Which solvable potential comes closest to the Haken exciton potential?

In the continuum in three dimensions, H = −½∇² + V(r) in atomic units, with V(r) = −(1 + 0.5(e^(−0.5r) + e^(−r)))/r. With n radial nodes, bound the levels (n = 0, ℓ = 3), (n = 2, ℓ = 1), (n = 3, ℓ = 0) and (n = 2, ℓ = 3) by pointwise comparison with solvable potentials. Errors, in brackets, are relative to the binding energy.

Bounds are rounded outwards (lower ones down, upper ones up). Errors and the gap come from the printed numbers.

Let U be V plus the centrifugal term. If U − W ≥ c everywhere, min–max puts each level above c plus W's level, and U − W ≤ c puts it below. Each c is proved in interval arithmetic, for rounded parameters. Only some of the forms tried are listed. On each side the last is the best, leaving aside any that barely improves on a simpler one. Errors are measured from the middle of the node count's interval.

For n = 0, ℓ = 3, U = −(1 + 0.5(e^(−0.5r) + e^(−r)))/r + 6/r², and a validated node count gives −0.031384 < E < −0.031383.
- The Kratzer form, W = ½[s(s − 1)/r² − b/r], has the level ½[−b²/(2n + 2s)²]. With s = 3.81 and b = 1.85: W = 5.35305/r² − 0.925/r and U − W ≥ −0.00218, tightest at r ≈ 17. Adding ½[−(1.85/7.62)²] ≈ −0.029472 gives E ≥ −0.03166 (0.88%).
- The oscillator form, W = ½[s(s − 1)/r² + b²r²], has the level ½[b(4n + 2s + 1)]. With s = 4 and b = 0.0108: W = 6/r² + 0.00005832r² and U − W ≤ −0.07329, tightest at r ≈ 21. Adding ½[0.0108·9] ≈ 0.04860 gives E ≤ −0.0246 (22%).
- Coulomb, with s = 4 and b = 2: W = 6/r² − 1/r and U − W ≤ 0, tightest at r = ∞. Adding ½[−(2/8)²] ≈ −0.031250 gives E ≤ −0.03125 (0.43%).
- From above, the search found no gain from moving s away from 4 in the Coulomb form.
The gap is 1.3%. This is how far the two best curves lie from U:
r | 7.8 | 12 | 17 | 24 | 32
probability inside r | 2% | 16% | 49% | 85% | 98%
Kratzer, below | 0.001874 | 0.000319 | 0.000001 | 0.000178 | 0.000468
Coulomb, above | 0.001324 | 0.000104 | 0.000006 | 1×10⁻⁷ | 2×10⁻⁹

For n = 2, ℓ = 1, U = −(1 + 0.5(e^(−0.5r) + e^(−r)))/r + 1/r², and a validated node count gives −0.03576 < E < −0.03575.
- Kratzer, with s = 1.52 and b = 1.9: W = 0.3952/r² − 0.95/r and U − W ≥ −0.00104, tightest at r ≈ 24. Adding ½[−(1.9/7.04)²] ≈ −0.03642 gives E ≥ −0.0375 (4.9%).
- Oscillator, with s = 2 and b = 0.0037: W = 1/r² + 0.000006845r² and U − W ≤ −0.03588, tightest at r ≈ 42. Adding ½[0.0037·13] ≈ 0.02405 gives E ≤ −0.0118 (67%).
- Coulomb, with s = 2 and b = 2: W = 1/r² − 1/r and U − W ≤ 0, tightest at r = ∞. Adding ½[−(2/8)²] ≈ −0.03125 gives E ≤ −0.0312 (13%).

For n = 3, ℓ = 0, U = −(1 + 0.5(e^(−0.5r) + e^(−r)))/r, and a validated node count gives −0.03883 < E < −0.03882.
- The Eckart form, W = ½[s(s − 1)α²/sinh²(αr) − bα coth(αr)], has the level ½[−b²/(2n + 2s)² − α²(n + s)²] if b > 2α(n + s)². With α = 0.075, s = 0.87 and b = 3.28: W = −0.00031809375/sinh²(0.075r) − 0.123 coth(0.075r) and U − W ≥ 0.08505, tightest at r ≈ 0.34 and 17. Adding ½[−(3.28/7.74)² − 0.29025²] ≈ −0.13191 gives E ≥ −0.0469 (21%).
- Coulomb, with s = 1 and b = 2: W = −1/r and U − W ≤ 0, tightest at r = ∞. Adding ½[−(2/8)²] ≈ −0.03125 gives E ≤ −0.0312 (20%).

For n = 2, ℓ = 3, U = −(1 + 0.5(e^(−0.5r) + e^(−r)))/r + 6/r², and a validated node count gives −0.0139467 < E < −0.0139466.
- Kratzer, with s = 3.83 and b = 1.93: W = 5.41945/r² − 0.965/r and U − W ≥ −0.000528, tightest at r ≈ 33. Adding ½[−(1.93/11.66)²] ≈ −0.013699 gives E ≥ −0.01423 (2.0%).
- Oscillator, with s = 4 and b = 0.00161: W = 6/r² + 0.00000129605r² and U − W ≤ −0.0206, tightest at r ≈ 73. Adding ½[0.00161·17] ≈ 0.01369 gives E ≤ −0.0069 (51%).
- Coulomb, with s = 4 and b = 2: W = 6/r² − 1/r and U − W ≤ 0, tightest at r = ∞. Adding ½[−(2/12)²] ≈ −0.0138889 gives E ≤ −0.013888 (0.42%).

By these comparisons, the step from (n = 3, ℓ = 0) up to (n = 2, ℓ = 1) is between −0.007 and 0.016, which leaves their order open.